Which operators carry a lower bound: 8 electrons in 6 orbitals of carbodiimide

Carbodiimide (CH₂N₂, SMILES N=C=N, with its heavy atoms numbered from the left). Bond lengths in Å: N1–C, C–N3 1.20. We keep 8 electrons in 6 atom-centred combinations of RHF/def2-SVP orbitals, and freeze the other 14. They are 1 = sp(N1), 2 = sp(N3), 3 = p(N1), 4 = p(C), 5 = p′(C), 6 = p(N3).

Let a_p and b_p remove an up and a down electron from orbital p, and E_pq = a_p†a_q + b_p†b_q. Then H = Σ h_pq E_pq + ½ Σ (pq|rs) (E_pq E_rs − δ_qr E_ps) is defined by these rounded integrals, with h_pq = h_qp and (pq|rs) = (qp|rs) = (rs|pq). Any others are set to zero. That can drop small repulsion integrals. With that and the rounding, this H is only a model of the active space. Energies are in millihartree.
h11 = −3133, h22 = −3133, h33 = −3036, h44 = −2955, h55 = −2955, h66 = −3036, h12 = −5, h13 = −10, h14 = 7, h15 = 120, h16 = 11, h23 = −11, h24 = −120, h25 = −7, h26 = 10, h34 = −133, h35 = 9, h36 = −1, h45 = −1, h46 = 9, h56 = −133
(11|11) = 774, (11|22) = 201, (11|33) = 637, (11|44) = 341, (11|55) = 354, (11|66) = 212, (22|22) = 774, (22|33) = 212, (22|44) = 354, (22|55) = 341, (22|66) = 637, (33|33) = 710, (33|44) = 372, (33|55) = 370, (33|66) = 222, (44|44) = 640, (44|55) = 573, (44|66) = 370, (55|55) = 640, (55|66) = 372, (66|66) = 710
(13|13) = 63, (14|14) = 3, (15|15) = 5, (16|16) = 2, (23|23) = 2, (24|24) = 5, (25|25) = 3, (26|26) = 63, (34|34) = 7, (35|35) = 3, (45|45) = 33, (46|46) = 3, (56|56) = 7
(11|14) = 2, (11|15) = 4, (11|16) = −15, (11|23) = 11, (11|24) = −13, (11|25) = 3, (11|26) = −4, (11|34) = −11, (11|56) = −16, (22|13) = 4, (22|14) = −3, (22|15) = 13, (22|16) = −11, (22|23) = 15, (22|24) = −4, (22|25) = −2, (22|34) = −16, (22|56) = −11, (33|13) = 3, (33|16) = −11, (33|23) = 12, (33|24) = −16, (33|26) = −2, (33|34) = −7, (33|56) = −16, (44|12) = 2, (44|13) = 2, (44|14) = −3, (44|15) = 13, (44|16) = −3, (44|23) = 2, (44|24) = −15, (44|25) = 2, (44|26) = −2, (44|34) = −7, (44|56) = −9, (55|12) = 2, (55|13) = 2, (55|14) = −2, (55|15) = 15, (55|16) = −2, (55|23) = 3, (55|24) = −13, (55|25) = 3, (55|26) = −2, (55|34) = −9, (55|56) = −7, (66|13) = 2, (66|15) = 16, (66|16) = −12, (66|23) = 11, (66|26) = −3, (66|34) = −16, (66|56) = −7
(12|13) = 2, (12|26) = −2, (13|14) = −5, (13|35) = −6, (13|45) = −4, (15|34) = −3, (16|56) = 2, (23|34) = −2, (24|56) = 3, (25|26) = −5, (26|45) = 4, (26|46) = 6

E₀ is the lowest energy of this finite-basis H for 8 electrons with total spin 0. ⟨H⟩ is linear in the moments γ_pq = ⟨E_pq⟩ and Γ(pq|rs) = ⟨E_pq E_rs⟩ − δ_qr γ_ps, the spin-free one- and two-electron reduced density matrices (RDMs). As H is real, we can take the state to be real, with γ_pq = γ_qp and Γ(pq|rs) = Γ(rs|pq) = Γ(qp|sr). Minimizing ⟨H⟩ over all values of the moments that meet a chosen set of necessary conditions is a semidefinite program, and gives a lower bound (the variational 2-RDM method, or bootstrap).

Our operators are the excitations E_pq, the triplet excitations M_pq = √6 b_p†a_q, the singlet pairs S_pq = b_q a_p + b_p a_q, the triplet pairs T_pq = √6 a_q a_p, the hole pairs S† and T†, and c_p = √2 a_p and c†. The square roots only clear fractions. Averaging a state over all directions of its spin leaves γ and Γ unchanged, so we always do so, for trial states too. Then γ and Γ determine the averages of our operators' products. Normal ordering gives
⟨E_pq†E_rs⟩ = δ_pr γ_qs + Γ(qp|rs)
⟨M_pq†M_rs⟩ = 3δ_pr γ_qs − Γ(qp|rs) − 2Γ(qs|rp)
⟨S_pq†S_rs⟩ = Γ(pr|qs) + Γ(ps|qr)
⟨T_pq†T_rs⟩ = Γ(pr|qs) − Γ(ps|qr)
For holes, add 2δ_pq w_rs + 2δ_rs w_pq − δ_ps w_rq − δ_rq w_ps to each Γ(pq|rs), where w = δ − γ.

The N-representability conditions that we impose are:
- Sum rules, two for the number of electrons and one for the total spin: Σ γ_pp = 8, Σ_r Γ(pq|rr) = 7γ_pq and Σ_r Γ(pr|rq) = −2γ_pq.
- Box bounds: 0 ≤ γ_pp ≤ 2, 0 ≤ Γ(pp|qq) ≤ 4, and any other γ is within ±1 and Γ within ±2.
- ⟨A†A⟩ ≥ 0 for each single operator A above.
- The square O†O has ⟨O†O⟩ ≥ 0 for every real combination O of the operators in a chosen basis, so that their moment matrix ⟨A†B⟩ is positive semidefinite. It has a block for each type of operator, and the constant 1 counts as type E. Complete blocks give the P (S, T), Q (S†, T†) and G (E, M) conditions.

This H is small enough to diagonalize, so we do that first. To make a trial state, we take the main kets of the exact lowest state, and optimize and round their amplitudes. This trial state, which we don't normalize, gives an upper bound. In its kets, pq creates the singlet pair a_p†b_q† + a_q†b_p†, and pp creates a_p†b_p†.
ψ = 50|11 22 33 66⟩ + 46|11 22 33 56⟩ + 46|11 22 34 66⟩ + 42|11 22 34 56⟩ + 31|11 24 33 66⟩ − 31|15 22 33 66⟩ − 26|11 23 44 66⟩ + 26|16 22 33 55⟩ + 24|11 22 33 55⟩ + 24|11 22 44 66⟩ + 21|11 22 34 55⟩ + 21|11 22 44 56⟩ + 19|11 24 33 56⟩ − 19|15 22 34 66⟩ − 19|15 24 33 66⟩ − 16|11 23 44 56⟩ + 16|16 22 34 55⟩ + 11|11 33 44 66⟩ + 11|15 23 44 66⟩ + 11|16 24 33 55⟩ + 11|22 33 55 66⟩ + 10|11 22 44 55⟩ + 7|11 24 33 55⟩ − 7|15 22 44 66⟩ − 6|11 23 44 55⟩ − 6|15 33 44 66⟩ + 6|16 22 44 55⟩ − 6|16 23 44 55⟩ + 6|24 33 55 66⟩ + 5|11 33 44 56⟩ + 5|22 34 55 66⟩ + 3|16 33 44 55⟩ − 3|23 44 55 66⟩ + 2|33 44 55 66⟩
Its energy is U ≈ −14737.991, and its correlation energy, counted from the determinant of its most occupied natural orbitals, is 54. The orbitals hold 1.75, 1.75, 1.41, 0.84, 0.84 and 1.41 electrons. By the gap we mean U minus the lower bound, and by a gain or loss a rise or fall of the lower bound. We also use E₀ to judge our progress and decide when to stop.

We start with all 157 operators in the basis. The bound is then −14742.08, and the gap is 4.09. Adding the T1 and T2 conditions as well, ⟨O†O + OO†⟩ ≥ 0 for every cubic O, would leave 2.201. The question is which of our operators the bound needs, if we let the gap grow to a limit of about 10.6. Choices are made before rounding, and ties or very near ties are broken arbitrarily. Gains, losses and computed bounds follow from the rounded gaps, so a very small gain or loss shows as zero. Moments, matrix entries, weights and other diagnostics are each rounded from unrounded values, so they can disagree in the last digits, or show as zero when small. Numbers are computed in floating point unless they are called proved. Proved bounds are rounded outwards, and the windows between them come from the printed numbers, as do percentages. By the minimizer we mean the optimal moments, taken near their analytic centre if they aren't unique.

Leaving aside the smallest blocks:
block | operators | gap without it | gap with no other block
E | 37 | 80.4 | 82.5
M | 36 | 5.13 | 175.4
S | 21 | 4.46 | 1149
S† | 21 | 14.83 | 555
T | 15 | 4.09 | 1772
T† | 15 | 10.15 | 1464

The dual solution is a certificate: it writes ⟨H⟩ as the bound plus nonnegative terms, such as weighted squares. A term's slack is its value in ψ, so the slacks add up to the gap and show where the bound, or ψ, falls short. In a tight certificate, an operator's square can therefore have a large weight only if the operator nearly annihilates ψ. A certificate's split into squares isn't unique, so squares that we quote in different places can come from different splits.

These are some of the certificate's main squares:
weight | operator | slack
233 | E66 + 0.83 E22 + 0.41 E44 − 3.23 + … | 0.53
185 | E55 + 0.84 E44 − 0.42 E15 − 2.3 + … | 0.34
60 | T25† − 0.57 T46† − 0.31 T12† + 0.17 T36† + … | 0.23
60 | T14† − 0.57 T35† − 0.33 T12† + 0.18 T36† + … | 0.22
51 | E14 − 0.56 E54 − 0.47 E12 − 0.4 E35 + … | 0.37
41 | E44 + 0.74 E24 + 0.71 E34 − 0.59 E23 + … | 0.10
18 | M65 + 0.83 M24 + 0.56 M55 − 0.56 M23 + … | 0.13
17 | M34 − 0.8 M15 + 0.56 M16 − 0.49 M32 + … | 0.14
To see why T25† and T46† go together, note that T25†|11 24 33 66⟩ = T46†|11 22 33 56⟩. These kets have amplitudes 31 and 46 in ψ, so they cancel in T25† − 0.67 T46†. Its square averages to 0.0041 in ψ, against 0.49 for T25† alone.
Note that T14†|15 22 33 66⟩ = −T35†|11 22 34 66⟩. These kets have amplitudes −31 and 46 in ψ, so they cancel in T14† − 0.67 T35†. Its square averages to 0.0041 in ψ, against 0.49 for T14† alone.
The operator E14 − 0.5 E54 puts an electron into the bonding combination of sp(N1) and p′(C), φ1 − 0.5φ5 (where φ_p is orbital p), which already holds 1.99 electrons. So its square averages to only 0.010 in ψ, against 0.090 for E14 alone.

We first remove the whole of blocks T, c and c†, which leaves a gap of 4.09. We then try removing each operator in turn, and drop E11, M11, M12, M14, M21, M22, M25, M33, M35, M36, M41, M46, M52, M53, M63, M64, M66, S12, S13, S14, S25, S26, S35, S36, S45 and S46, which add little. That leaves a gap of 4.14. From here we remove one operator at a time. Removing an operator is like adding an infinite ε to its diagonal entry in the moment matrix. As ε grows, the bound falls at the rate Z, the operator's diagonal entry in the certificate's Gram matrix. But Z shrinks as other operators take over, at first over the range r = −Z/(dZ/dε). So Zr is a rough guide to the loss. It is usually too low, and far too low if the others can't take over fully. One extra solve gives Z and r for every operator, from the interior-point solver's Hessian on the central path at a barrier weight of gap/200. The first time, we try every removal by solving again. After that we try the four with the least Zr, five at random, and those that lost least when last tried. We take the one that loses least, and the tables show it with a random sample of the others that we tried.

Next we remove these, with the gap after each: M31 → 4.18; M26 → 4.18; M45 → 4.18; M62 → 4.19; M13 → 4.19; M54 → 4.19; S16 → 4.25; S11 → 4.28; S15 → 4.33.

With 95 operators left, the gap is 4.33. We try 8 removals.
operator | Z | r | Zr | loss
E13 | 16 | 0.0031 | 0.050 | 0.04
E51 | 11 | 0.034 | 0.37 | 0.75
E62 | 5.1 | 0.013 | 0.066 | 0.09
S23 | 1.0 | 0.073 | 0.073 | 0.13
S33 | 1.2 | 0.071 | 0.085 | 0.14
S36† | 7.9 | 0.0079 | 0.062 | 0.07
S56† | 30 | 0.025 | 0.75 | 1.04
T23† | 24 | 0.0079 | 0.19 | 0.42
We remove E13, which moves an electron from p(N1) to sp(N1). That makes E54 matter more: its loss rises from 0.31 to 0.57.

With 94 operators left, the gap is 4.37. We try 10 removals, and show 8.
operator | Z | r | Zr | loss
E62 | 3.2 | 0.020 | 0.064 | 0.10
M23 | 4.8 | 0.018 | 0.086 | 0.11
M44 | 6.0 | 0.030 | 0.18 | 0.23
S22 | 0.39 | 0.22 | 0.086 | 0.15
S23 | 1.0 | 0.076 | 0.076 | 0.13
S55 | 1.5 | 0.14 | 0.21 | 0.38
S36† | 7.7 | 0.0085 | 0.065 | 0.10
T23† | 24 | 0.0082 | 0.20 | 0.49
We remove S36†, which puts a singlet pair into p(N1) and p(N3).
The new minimizer has Γ(12|36) = 0.052 (0.041 in ψ; coefficient 0 in ⟨H⟩) and γ16 = 0.365 (0.360 in ψ; coefficient 22 in ⟨H⟩, counting every term with this moment). For A = S13†, B = S36† and C = S26†,
⟨A†A⟩ = 2 − γ11 − γ33 + Γ(11|33) + Γ(13|31) = 0.041
⟨A†B⟩ = −γ16 + Γ(13|36) + Γ(16|33) = −0.0876, ⟨B†B⟩ = 2 − γ33 − γ66 + Γ(33|66) + Γ(36|63) = 0.181
⟨A†C⟩ = Γ(12|36) + Γ(16|32) = −0.0360, ⟨B†C⟩ = −γ23 + Γ(23|66) + Γ(26|63) = 0.0858, ⟨C†C⟩ = 2 − γ22 − γ66 + Γ(22|66) + Γ(26|62) = 0.042
So O = A + 0.9B − 0.8C has ⟨O†O⟩ = −0.0091, against 0.0014 in ψ.

Next we remove these, with the gap after each: E62 → 4.56; S23 → 4.66; S22 → 4.70.

With 90 operators left, the gap is 4.70. We try 12 removals, and show 8.
operator | Z | r | Zr | loss
E35 | 7.2 | 0.013 | 0.094 | 0.18
E36 | 4.9 | 0.016 | 0.078 | 0.12
E44 | 222 | 0.013 | 2.9 | 5.65
E55 | 206 | 0.018 | 3.7 | 8.71
S33 | 0.42 | 0.20 | 0.084 | 0.15
S13† | 160 | 0.029 | 4.6 | 4.73
S16† | 13 | 0.0083 | 0.11 | 0.10
S23† | 13 | 0.0094 | 0.12 | 0.15
We remove S16†, which puts a singlet pair into sp(N1) and p(N3). That makes the constant matter more: its loss rises from 2.92 to 3.98.
The new minimizer has Γ(13|62) = −0.012 (0.000 in ψ; coefficient 0 in ⟨H⟩) and Γ(12|63) = −0.011 (0.000 in ψ; coefficient 0 in ⟨H⟩). For A = S16†, B = S23†, C = S66† and D = S33†,
⟨A†A⟩ = 2 − γ11 − γ66 + Γ(11|66) + Γ(16|61) = 0.174
⟨A†B⟩ = Γ(12|63) + Γ(13|62) = −0.023, ⟨B†B⟩ = 2 − γ22 − γ33 + Γ(22|33) + Γ(23|32) = 0.178
⟨A†C⟩ = −2γ16 + 2Γ(16|66) = −0.177, ⟨B†C⟩ = 2Γ(26|36) = −0.007, ⟨C†C⟩ = 4 − 4γ66 + 2Γ(66|66) = 0.186
⟨A†D⟩ = 2Γ(13|63) = 0.012, ⟨B†D⟩ = −2γ23 + 2Γ(23|33) = 0.175, ⟨C†D⟩ = 2Γ(36|36) = −0.017, ⟨D†D⟩ = 4 − 4γ33 + 2Γ(33|33) = 0.185
So O = A + 0.9B + 0.9C − 0.8D has ⟨O†O⟩ = −0.031, against 0.020 in ψ.

Next we remove these, with the gap after each: E63 → 4.92; S24 → 5.00.

With 87 operators left, the gap is 5.00. We try 9 removals.
operator | Z | r | Zr | loss
E34 | 71 | 0.084 | 6.0 | 7.05
E44 | 254 | 0.016 | 4.1 | 7.42
E64 | 3.2 | 0.025 | 0.080 | 0.38
E65 | 70 | 0.080 | 5.6 | 7.35
S33 | 0.36 | 0.20 | 0.072 | 0.05
S55 | 0.94 | 0.088 | 0.083 | 0.05
S56 | 1.3 | 0.064 | 0.083 | 0.05
S66 | 0.32 | 0.22 | 0.070 | 0.05
T26† | 119 | 0.022 | 2.6 | 1.58
We remove S33, which takes a singlet pair from p(N1).

Next we remove these, with the gap after each: S34 → 5.05; S44 → 5.05; S55 → 5.05; S56 → 5.05; S66 → 5.05; M23 → 5.22.

With 80 operators left, the gap is 5.22. We try 13 removals, and show 8.
operator | Z | r | Zr | loss
E21 | 7.7 | 0.011 | 0.085 | 0.12
E26 | 25 | 0.010 | 0.25 | 8.53
E41 | 3.3 | 0.027 | 0.089 | 0.17
M42 | 3.1 | 0.13 | 0.40 | 0.71
M43 | 1.6 | 0.12 | 0.19 | 0.35
M55 | 9.2 | 0.060 | 0.55 | 0.71
M56 | 3.6 | 0.062 | 0.22 | 0.53
S12† | 45 | 0.016 | 0.72 | 0.78
We remove E21, which moves an electron from sp(N1) to sp(N3).

Next we remove these, with the gap after each: E41 → 5.46; M24 → 5.62.

With 77 operators left, the gap is 5.62. We try 12 removals, and show 9.
operator | Z | r | Zr | loss
E12 | 10 | 0.013 | 0.13 | 8.24
E35 | 10 | 0.016 | 0.16 | 0.30
E44 | 256 | 0.017 | 4.4 | 8.15
E46 | 5.4 | 0.035 | 0.19 | 0.36
E61 | 16 | 0.035 | 0.56 | 1.13
M43 | 1.1 | 0.12 | 0.13 | 0.26
M44 | 8.5 | 0.089 | 0.76 | 1.04
S13† | 157 | 0.048 | 7.5 | 7.61
T45† | 6.4 | 0.054 | 0.35 | 0.59
We remove M43, which moves an electron from p(N1) to p(C) and flips its spin.

Next we remove these, with the gap after each: E35 → 6.15; T24† → 6.46.

With 74 operators left, the gap is 6.46. We try 10 removals, and show 7.
operator | Z | r | Zr | loss
E12 | 8.6 | 0.014 | 0.12 | 8.18
E25 | 22 | 0.0049 | 0.11 | 0.50
M32 | 5.3 | 0.11 | 0.58 | 0.94
M51 | 2.2 | 0.10 | 0.22 | 0.35
M56 | 2.2 | 0.056 | 0.12 | 0.37
T12† | 32 | 0.010 | 0.32 | 0.39
T56† | 66 | 0.0088 | 0.58 | 1.42
We remove M51, which moves an electron from sp(N1) to p′(C) and flips its spin.
The new minimizer has Γ(55|66) = 0.936 (0.914 in ψ) and γ15 = −0.528 (−0.524 in ψ; coefficient 240 in ⟨H⟩). For A = M65, B = M55, C = M61 and D = M51,
⟨A†A⟩ = 3γ55 − 2Γ(55|66) − Γ(56|65) = 0.5242
⟨A†B⟩ = −3Γ(55|56) = −0.9246, ⟨B†B⟩ = 3γ55 − 3Γ(55|55) = 1.719
⟨A†C⟩ = 3γ15 − 2Γ(15|66) − Γ(16|65) = −0.5593, ⟨B†C⟩ = −2Γ(15|56) − Γ(16|55) = 0.736, ⟨C†C⟩ = 3γ11 − 2Γ(11|66) − Γ(16|61) = 1.516
⟨A†D⟩ = −3Γ(15|65) = 0.635, ⟨B†D⟩ = 3γ15 − 3Γ(15|55) = −0.890, ⟨C†D⟩ = −2Γ(11|56) − Γ(15|61) = −2.028, ⟨D†D⟩ = 3γ11 − 2Γ(11|55) − Γ(15|51) = 2.98
So O = A + 0.5B + 0.46C + 0.24D has ⟨O†O⟩ = −0.011, against 0.0078 in ψ.

Next we remove these, with the gap after each: T12† → 7.13; M55 → 7.38.

With 71 operators left, the gap is 7.38. We try 13 removals, and show 8.
operator | Z | r | Zr | loss
E12 | 9.4 | 0.018 | 0.17 | 8.20
E23 | 34 | 0.015 | 0.51 | 0.56
E44 | 240 | 0.019 | 4.6 | 9.96
E61 | 10 | 0.038 | 0.38 | 1.09
E64 | 5.1 | 0.015 | 0.077 | 0.74
S23† | 15 | 0.014 | 0.21 | 1.13
S35† | 29 | 0.059 | 1.7 | 4.45
T15† | 53 | 0.0061 | 0.32 | 0.60
We remove E23, which moves an electron from p(N1) to sp(N3).

With 70 operators left, the gap is 7.94. We try 14 removals, and show 7.
operator | Z | r | Zr | loss
E15 | 92 | 0.048 | 4.4 | 4.79
E22 | 170 | 0.018 | 3.1 | 7.68
E25 | 41 | 0.012 | 0.49 | 0.54
M42 | 1.7 | 0.23 | 0.39 | 0.86
M56 | 3.0 | 0.18 | 0.54 | 1.22
S22† | 143 | 0.091 | 13 | 135.8
T36† | 5.6 | 0.028 | 0.16 | 0.79
We remove E25, which moves an electron from p′(C) to sp(N3).
The new minimizer has Γ(14|52) = 0.05 (0.00 in ψ; coefficient 0 in ⟨H⟩) and Γ(25|46) = 0.04 (0.00 in ψ; coefficient 0 in ⟨H⟩). For A = E25, B = E14, C = E64 and D = E45,
⟨A†A⟩ = γ55 + Γ(25|52) = 0.108
⟨A†B⟩ = Γ(14|52) = 0.054, ⟨B†B⟩ = γ44 + Γ(14|41) = 0.11
⟨A†C⟩ = Γ(25|46) = 0.041, ⟨B†C⟩ = Γ(14|46) = −0.160, ⟨C†C⟩ = γ44 + Γ(46|64) = 0.26
⟨A†D⟩ = Γ(25|54) = −0.23, ⟨B†D⟩ = Γ(14|54) = −0.03, ⟨C†D⟩ = Γ(45|46) = 0.03, ⟨D†D⟩ = γ55 + Γ(45|54) = 0.49
So O = A − 0.8B − 0.6C + 0.4D has ⟨O†O⟩ = −0.12, against 0.019 in ψ.

Next we remove these, with the gap after each: T15† → 8.96; M61 → 9.41.

With 67 operators left, the gap is 9.41. We try 9 removals, and show 8.
operator | Z | r | Zr | loss
E42 | 10 | 0.064 | 0.64 | 2.12
E51 | 12 | 0.062 | 0.74 | 1.58
E64 | 6.3 | 0.021 | 0.13 | 1.13
S15† | 28 | 0.046 | 1.3 | 9.28
S46† | 55 | 0.12 | 6.6 | 7.38
T16† | 6.9 | 0.017 | 0.12 | 0.82
T23† | 7.7 | 0.014 | 0.11 | 0.72
T36† | 5.2 | 0.029 | 0.15 | 0.81
We remove T23†, which puts a triplet pair into sp(N3) and p(N1).
The new minimizer has Γ(25|36) = 0.10 (0.00 in ψ; coefficient 0 in ⟨H⟩) and Γ(26|35) = −0.07 (0.00 in ψ; coefficient 0 in ⟨H⟩). For A = T23† and B = T56†,
⟨A†A⟩ = 6 − 3γ22 − 3γ33 + Γ(22|33) − Γ(23|32) = 0
⟨A†B⟩ = Γ(25|36) − Γ(26|35) = 0.17, ⟨B†B⟩ = 6 − 3γ55 − 3γ66 + Γ(55|66) − Γ(56|65) = 0.00
So O = A − B has ⟨O†O⟩ = −0.34, against 0 in ψ.

Every removal that we try now would take the gap past our limit, so we stop. A check of all the removals shows that the cheapest, of M56, would raise it to 10.65. We end with these 66 operators, for which the bound is −14748.12 and the gap is 10.13:
Block E: all but E11, E13, E21, E23, E25, E35, E41, E62 and E63
Block M: M15, M16, M32, M34, M42, M44, M56, M65
Block S†: all but S16† and S36†
Block T†: all but T12†, T15†, T23† and T24†

Losses don't add. Two operators that can stand in for each other lose more together than the sum, and two that need each other lose less. We try a random 40 of the 1389 pairs that share an orbital or a block. These are the three that lose most relative to the sum, the two that lose least, and three more at random:
A | B | without A | without B | without both
E12 | M15 | 9.62 | 2.02 | 11.16
E14 | M16 | 2.05 | 2.24 | 4.60
E26 | E61 | 24.0 | 1.34 | 24.8
E33 | S13† | 10.01 | 12.86 | 41.3
E34 | S23† | 13.46 | 1.73 | 21.0
E51 | S13† | 1.58 | 12.86 | 22.1
T16† | T34† | 0.81 | 1.04 | 1.45
T45† | T46† | 2.56 | 3.27 | 5.43

The sum-of-squares certificate for the conditions that we chose, rounded to rational numbers and verified in exact arithmetic, proves E₀ ≥ −14748.12. These are some of its main squares:
weight | operator | slack
262 | E44 + 0.71 E55 + 0.43 E34 − 2.96 + … | 0.9
156 | E66 + 0.77 E22 − 0.62 E65 − 2.31 + … | 0.7
135 | T26† + 0.42 T46† + 0.29 T25† + 0.18 T45† + … | 0.4
67 | E33 − 0.52 E34 + 0.31 E56 − 1.54 + … | 0.7
66 | S66† + 0.71 S56† + 0.29 S55† − 0.08 S15† + … | 0.3
65 | T25† − 0.68 T46† − 0.11 T14† − 0.03 T36† + … | 0.3
The operator T26† + 0.5 T46† puts an electron into the bonding combination of sp(N3) and p(C), φ2 + 0.5φ4, which already holds 1.99 electrons. So its square averages to only 0.022 in ψ, against 0.15 for T26† alone.

With the trial state, we have proved −14748.12 ≤ E₀ ≤ −14737.99, a window of 10.13, or 19% of ψ's correlation energy. Our earlier diagonalization gave E₀ ≈ −14740.14, so the lower bound is off by 7.98 and the upper by 2.15.